Raising a lower bound with batches of operators: two C–H σ bonds of diazomethane with the three bonds at C each 32° out of plane

Diazomethane (CH₂N₂, SMILES C=[N+]=[N-], with its heavy atoms numbered from the left), with the three bonds at C each 32° out of plane. Bond lengths in Å: C–H4, C–H5 1.07. We keep 4 electrons in 4 delocalized RHF/cc-pVDZ orbitals, named by their main parts, and freeze the other 18. Filled in the mean field: 1 = σ(C–H4) + σ(C–H5), 2 = σ(C–H4) − σ(C–H5). Empty: 3 = σ*(C–H4) − σ*(C–H5), 4 = σ*(C–H4) + σ*(C–H5).

Let a_p and b_p remove an up and a down electron from orbital p, and E_pq = a_p†a_q + b_p†b_q. Then H = Σ h_pq E_pq + ½ Σ (pq|rs) (E_pq E_rs − δ_qr E_ps) is defined by these rounded integrals, with h_pq = h_qp and (pq|rs) = (qp|rs) = (rs|pq). Any others are set to zero. That can drop small repulsion integrals, apart from their mean field, which we add to h. With that and the rounding, this H is only a model of the active space. Energies are in millihartree.
h11 = −2340, h22 = −1988, h33 = −1291, h44 = −1309, h14 = −206, h23 = −70
(11|11) = 609, (11|22) = 522, (11|33) = 513, (11|44) = 560, (22|22) = 509, (22|33) = 505, (22|44) = 495, (33|33) = 537, (33|44) = 507, (44|44) = 554
(12|12) = 124, (13|13) = 52, (14|14) = 110, (23|23) = 109, (24|24) = 58, (34|34) = 99
(11|14) = 77, (22|14) = 42, (22|23) = 27, (33|14) = 42, (33|23) = 40, (44|14) = 71, (44|23) = 5
(12|13) = −43, (12|24) = −45, (12|34) = 100, (13|24) = 51, (13|34) = −49, (14|23) = 78, (24|34) = −52

E₀ is the lowest energy of this finite-basis H for N↑ = 2 up and N↓ = 2 down electrons. Write u_p = a_p†a_p and d_p = b_p†b_p for the occupations. ⟨H⟩ is linear in the moments, the expectation values of normal-ordered products, which make up the reduced density matrices (RDMs). As H is real, we can take the state to be real, so that a product and its adjoint have the same moment. We also average every state over exchanging up and down, so that ⟨d1⟩ = ⟨u1⟩ and so on. Minimizing ⟨H⟩ over all values of the moments that meet a chosen set of necessary conditions is a semidefinite program, and gives a lower bound (the variational 2-RDM method, or bootstrap).

The N-representability conditions that we impose are:
- Sum rules: ⟨(N↑ − 2)X⟩ = ⟨(N↓ − 2)X⟩ = 0, where X is 1, a_p†a_q or b_p†b_q.
- The square O†O has ⟨O†O⟩ ≥ 0 for every real combination O of the operators in a chosen basis, so that their moment matrix ⟨A†B⟩ is positive semidefinite. It has a block for each way of changing N↑ and N↓, up to exchanging them: a†a (with b†b and 1), a†b, aa, ba, a†a†, a†b†, a and a†. Complete blocks give the P (pair), Q (hole pair) and G (particle–hole) conditions.

For a cubic operator O, the three-body terms cancel in the anticommutator {O†, O} = O†O + OO†, which we take as its square. So ⟨{O†, O}⟩ ≥ 0 is one more condition on the same moments (Erdahl). Cubic operators in the basis get blocks of their own, with entries ⟨{A†, B}⟩. The blocks are a†aa (with b†ba) and b†aa, which if complete give the T2 condition, and aaa and baa, which give T1.

This H is small enough to diagonalize, so we do that first. To make a trial state, we take the main kets of the exact lowest state, and optimize and round their amplitudes. This trial state, which we don't normalize, gives an upper bound. In its kets, pq creates the singlet pair a_p†b_q† + a_q†b_p†, and pp creates a_p†b_p†.
ψ = 1000|11 22⟩ − 71|11 33⟩ − 54|22 44⟩ − 36|11 44⟩ + 35|12 34⟩ − 25|22 33⟩ − 9|14 23⟩ + 8|33 44⟩
Its energy is U ≈ −5725.885, and its correlation energy, counted from its first ket, is 28. The orbitals hold 1.99, 1.98, 0.02 and 0.01 electrons. By the gap we mean U minus the lower bound, and by a gain or loss a rise or fall of the lower bound. We also use E₀ to judge our progress and decide when to stop.

We start with every linear and quadratic operator in the basis. The bound is then −5726.805.

For a large molecule, one solve for each operator is too slow, so here we add batches of up to 5. A candidate is an operator or small group that would give its block a negative eigenvalue at the minimizer, and its square is that of the lowest eigenvector. In each round we shortlist up to 80 candidates, by cheap estimates that use ψ. Choices are made before rounding, and ties or very near ties are broken arbitrarily. Gains, losses and computed bounds follow from the rounded gaps, so a very small gain or loss shows as zero. Moments, matrix entries, weights and other diagnostics are each rounded from unrounded values, so they can disagree in the last digits, or show as zero when small. Numbers are computed in floating point unless they are called proved. Proved bounds are rounded outwards, and the windows between them come from the printed numbers, as do percentages. By the minimizer we mean the optimal moments, taken near their analytic centre if they aren't unique.

If a square averages to −v at the minimizer, forcing it up to zero should raise the bound by about kv²/2, where k is its stiffness. A new operator often gains more than that, since it allows other squares too. One extra solve gives the stiffness of every square: 1/k = gᵀ(∇²Φ)⁻¹g, where g is the gradient of that average with respect to the independent moments, and Φ = −μ Σ log det is the interior-point solver's barrier, summed over the blocks and scalar inequalities, at the central path's point with μ = gap/200.

Candidates can overlap, if they push the minimizer the same way. With C_ij = g_iᵀ(∇²Φ)⁻¹g_j, the overlap of two is C_ij/√(C_ii C_jj), and a batch's joint estimate is the maximum of w·v − wᵀCw/2 over weights w ≥ 0. We fill batches in several ways: by violation per operator, by estimate per operator, by whatever adds most to the joint estimate per operator, and by estimate within each of the two most promising blocks, if that gives a full batch that is new. We then solve again for each batch and keep the best. The gains of single candidates and pairs are shown only for comparison, and the pairs are mostly those with the lowest and highest overlaps.

The dual solution is a certificate: it writes ⟨H⟩ as the bound plus nonnegative terms, such as weighted squares. A term's slack is its value in ψ, so the slacks add up to the gap and show where the bound, or ψ, falls short. In a tight certificate, an operator's square can therefore have a large weight only if the operator nearly annihilates ψ. A certificate's split into squares isn't unique, so squares that we quote in different places can come from different splits.

Round 1. The gap is 0.920.
Terms with most slack, taking at most one from each block: the square of a1†a2 + b1†b2 + 0.88 a4†a3 + 0.88 b4†b3 + … with weight 135 has 0.41.
The candidates in any of the batches:
add | lowest eigenvector of the enlarged matrix | eigenvalue −v | eigenvector's square in ψ | k | kv²/2 | gain
b2†a3a1, b2†a4a2 | 0.8 b2†a4a2 + 0.5 b2†a3a1 | −0.00049 | 0.000070 | 3800000 | 0.46 | 0.346
b3†a4a1, b4†a3a1 | 0.9 b3†a4a1 + 0.5 b4†a3a1 | −0.00052 | 0.000007 | 470000 | 0.064 | 0.099
b3†a4a2, b4†a4a1, b4†a3a2 | 0.6 b4†a4a1 − 0.6 b3†a4a2 − 0.5 b4†a3a2 | −0.00077 | 0.000012 | 1000000 | 0.30 | 0.199
b2a3a1, b2a4a2 | 0.8 b2a3a1 + 0.5 b2a4a2 | −0.00049 | 0.000070 | 3800000 | 0.46 | 0.346
b3a3a2, b4a4a2 | 0.9 b3a3a2 − 0.5 b4a4a2 | −0.00052 | 0.000007 | 470000 | 0.064 | 0.099
Some pairs of them:
one | other | overlap | gain from both
b2†a3a1, b2†a4a2 | b3†a4a2, b4†a4a1, b4†a3a2 | −0.02 | 0.451
b2†a3a1, b2†a4a2 | b2a3a1, b2a4a2 | 1.00 | 0.346
b3†a4a1, b4†a3a1 | b3a3a2, b4a4a2 | 1.00 | 0.099
b2a3a1, b2a4a2 | b3a3a2, b4a4a2 | 0.11 | 0.371
The batches:
filled by | candidates | sum of estimates | joint estimate | gain
most violated | b3†a4a1, b4†a3a1; b3a3a2, b4a4a2 | 0.128 | 0.064 | 0.099
highest estimates | b2†a3a1, b2†a4a2; b2a3a1, b2a4a2 | 0.92 | 0.45 | 0.346
best joint estimate | b2†a3a1, b2†a4a2; b3†a4a2, b4†a4a1, b4†a3a2 | 0.76 | 0.76 | 0.451
We keep b2†a3a1, b2†a4a2, b3†a4a2, b4†a4a1 and b4†a3a2. Since b2†a3a1 takes an electron from the nearly empty orbital 3, and its adjoint puts an electron into the nearly full σ(C–H4) + σ(C–H5), both nearly annihilate ψ, and its square averages to only 0.0078 there. The new certificate has b2†a3a1 in the square of b2†a4a2 + 0.66 b2†a3a1 + 0.05 b4†a3a2 + …, with weight 570, and its cross terms with b2†a3a1 supply −34 of the coefficient −180 of ⟨a1†b4†b2a2⟩ in ⟨H⟩.

Round 2. The gap is 0.469.
Terms with most slack: the square of a1†a2 + b1†b2 + 0.82 a4†a3 + 0.82 b4†b3 + … with weight 102 has 0.09; the square of a1†b2 + 0.72 a2†b1 + 0.68 a1†b3 + 0.61 a3†b4 + … with weight 68 has 0.08.
The candidates in any of the batches:
add | eigenvector | −v | in ψ | k | kv²/2 | gain
b1†b4a2, b2†b4a1 | 0.9 b2†b4a1 + 0.4 b1†b4a2 | −0.00061 | 0.00031 | 660000 | 0.12 | 0.090
b1†a4a1 | 0.6 b2†a4a2 + 0.6 b2†a3a1 − 0.4 b1†a4a1 + 0.05 b4†a4a1 + … | −0.00022 | 0.000091 | 2500000 | 0.061 | 0.053
b1†a3a2 | 0.9 b1†a3a2 + 0.5 b2†a3a1 + 0.1 b2†a4a2 + 0.08 b4†a3a2 + … | −0.00059 | 0.00017 | 640000 | 0.11 | 0.089
b2†a2a1 | 0.9 b2†a2a1 + 0.3 b4†a3a2 + 0.3 b4†a4a1 − 0.2 b3†a4a2 + … | −0.00031 | 0.000029 | 1100000 | 0.053 | 0.050
b3†a2a1 | 0.7 b2†a4a2 + 0.7 b2†a3a1 − 0.09 b4†a3a2 − 0.019 b3†a2a1 + … | −0.00013 | 0.000030 | 14000000 | 0.12 | 0.109
b3†a3a1 | 0.8 b3†a3a1 + 0.6 b3†a4a2 − 0.1 b4†a4a1 + 0.1 b4†a3a2 + … | −0.00015 | 0.000089 | 12000000 | 0.14 | 0.126
b3†a4a3 | 0.7 b3†a4a3 − 0.5 b2†a4a2 − 0.4 b2†a3a1 + 0.2 b4†a4a1 + … | −0.00036 | 0.000031 | 1700000 | 0.11 | 0.090
b1a3a1, b2a3a2, b4a4a3 | 0.9 b2a3a2 − 0.3 b1a3a1 − 0.013 b4a4a3 | −0.00054 | 0.000007 | 1500000 | 0.22 | 0.128
b3a3a1, b3a4a2 | 0.8 b3a4a2 + 0.5 b3a3a1 | −0.00014 | 0.000077 | 19000000 | 0.19 | 0.122
Some pairs of them:
one | other | overlap | gain from both
b1†b4a2, b2†b4a1 | b1†a3a2 | 0.95 | 0.100
b1†a3a2 | b3†a3a1 | 0.47 | 0.142
b3†a2a1 | b3†a4a3 | −0.15 | 0.211
b3†a3a1 | b3a3a1, b3a4a2 | 0.78 | 0.126
The batches:
filled by | candidates | sum of estimates | joint estimate | gain
most violated | b1†a3a2; b3†a4a3; b2†a2a1; b1†b4a2, b2†b4a1 | 0.393 | 0.25 | 0.243
highest estimates | b3†a3a1; b3†a2a1; b1†a3a2; b3†a4a3; b1†a4a1 | 0.541 | 0.40 | 0.394
best joint estimate | b3†a3a1; b3†a4a3; b3†a2a1; b2†a2a1; b1†a4a1 | 0.484 | 0.43 | 0.359
block baa only | b3a3a1, b3a4a2; b1a3a1, b2a3a2, b4a4a3 | 0.41 | 0.23 | 0.131
We keep b1†a4a1, b1†a3a2, b3†a2a1, b3†a3a1 and b3†a4a3.

Round 3. The gap is 0.075.
The candidates in any of the batches:
add | eigenvector | −v | in ψ | k | kv²/2 | gain
b1†a3a1, b2†a3a2 | 0.8 b2†a3a2 + 0.6 b1†a3a1 | −0.000037 | 0.0000015 | 14000000 | 0.010 | 0.009
b2†a2a1 | 0.8 b2†a2a1 − 0.5 b4†a4a1 − 0.2 b2†a3a1 − 0.2 b2†a4a2 + … | −0.000075 | 0.0000068 | 3400000 | 0.010 | 0.019
b2†a3a2, b4†a4a3 | b4†a4a3 + 0.3 b2†a3a2 | −0.00013 | <0.000001 | 1200000 | 0.010 | 0.027
b4a2a1, b2a4a1 | b4a2a1 + 0.3 b2a4a1 | −0.00013 | <0.000001 | 1200000 | 0.010 | 0.027
b3a4a1, b1a4a3 | b1a4a3 + 0.2 b3a4a1 | −0.000078 | 0.0000003 | 2500000 | 0.008 | 0.020
Some pairs of them:
one | other | overlap | gain from both
b2†a2a1 | b3a4a1, b1a4a3 | 0.24 | 0.032
b2†a3a2, b4†a4a3 | b4a2a1, b2a4a1 | 1.00 | 0.027
b2†a3a2, b4†a4a3 | b3a4a1, b1a4a3 | 0.76 | 0.029
b4a2a1, b2a4a1 | b3a4a1, b1a4a3 | 0.76 | 0.033
The batches:
filled by | candidates | sum of estimates | joint estimate | gain
most violated | b2†a2a1; b2†a3a2, b4†a4a3; b4a2a1, b2a4a1 | 0.030 | 0.011 | 0.031
highest estimates | b2†a2a1; b2†a3a2, b4†a4a3; b4a2a1, b2a4a1 | 0.030 | 0.011 | 0.031
best joint estimate | b2†a2a1; b3a4a1, b1a4a3; b1†a3a1, b2†a3a2 | 0.028 | 0.015 | 0.032
We keep b1†a3a1, b2†a2a1, b2†a3a2, b3a4a1 and b1a4a3. The new certificate has b1†a3a1 in the square of b2†a3a2 + 0.79 b1†a3a1, with weight 0.0016.

With 15 operators added, the bound is −5725.928 and the gap is 0.043. We stop here, because little is left to gain in this way.

To judge what completing one block would gain, we can add up kv²/2 over the negative eigenvectors that it would have at the last minimizer:
block | lowest eigenvalue | Σ kv²/2 | gain
a†aa | −0.00018 | 0.063 | 0.036
b†aa | −0.000081 | 0.007 | 0.010
aaa | 0 | 0 | 0.000
baa | −0.000081 | 0.007 | 0.010
Completing every cubic block would leave a gap of 0.007.

Call an orbital full if it holds over 1.5 electrons in ψ, empty if under 0.5, and otherwise half-full. This is what the bound loses when a whole class of operators is taken out of the basis, leaving aside the constant and any linear operators:
takes electrons from | puts them into | operators | loss
empty, full | full | 6 | 0.145
full, full | full | 1 | 0.007
full, full | empty | 1 | 0.048
empty, full | empty | 4 | 0.057
empty, empty | empty | 1 | 0.004
empty, empty, full | – | 2 | 0.013

The sum-of-squares certificate for the conditions that we chose, rounded to rational numbers and verified in exact arithmetic, proves E₀ ≥ −5725.928. These are some of its main squares:
weight | operator | slack
568 | b3a3 + 0.75 b4a4 + 0.1 b2a2 + 0.07 b1a1 + … | 0.005
572 | b1†a3a2 − 0.43 b2†a4a2 + 0.34 b4†a3a2 − 0.31 b2†a2a1 + … | 0.001
477 | b4†a3a2 + 0.63 b3†a4a2 − 0.3 b3†a4a3 + 0.22 b2†a4a2 + … | 0.002
431 | b2†a3a1 + 0.7 b2†a4a2 − 0.66 b1†a4a1 + 0.21 b4†a4a1 + … | 0.001
346 | b2†a2a1 − 0.55 b1†a4a1 − 0.52 b4†a4a1 + 0.4 b3†a4a3 + … | 0.002
161 | b4†a4a1 + 0.84 b3†a3a1 + 0.75 b1†a4a1 + 0.59 b2†a4a2 + … | 0.0004
To see why b3a3 and b2a2 go together, note that b3a3|11 33⟩ = b2a2|11 22⟩. These kets have amplitudes −71 and 1000 in ψ, so they cancel in b3a3 + 0.071 b2a2. Its square averages to 0.00064 in ψ, against 0.0056 for b3a3 alone.
Since b4†a3a2 takes an electron from the nearly empty orbital 3, and its adjoint takes an electron from the nearly empty orbital 4, both nearly annihilate ψ, and its square averages to only 0.0019 there.

With the trial state, we have proved −5725.928 ≤ E₀ ≤ −5725.884, a window of 0.044, or 0.16% of ψ's correlation energy. Our earlier diagonalization gave E₀ ≈ −5725.892, so the lower bound is off by 0.036 and the upper by 0.008.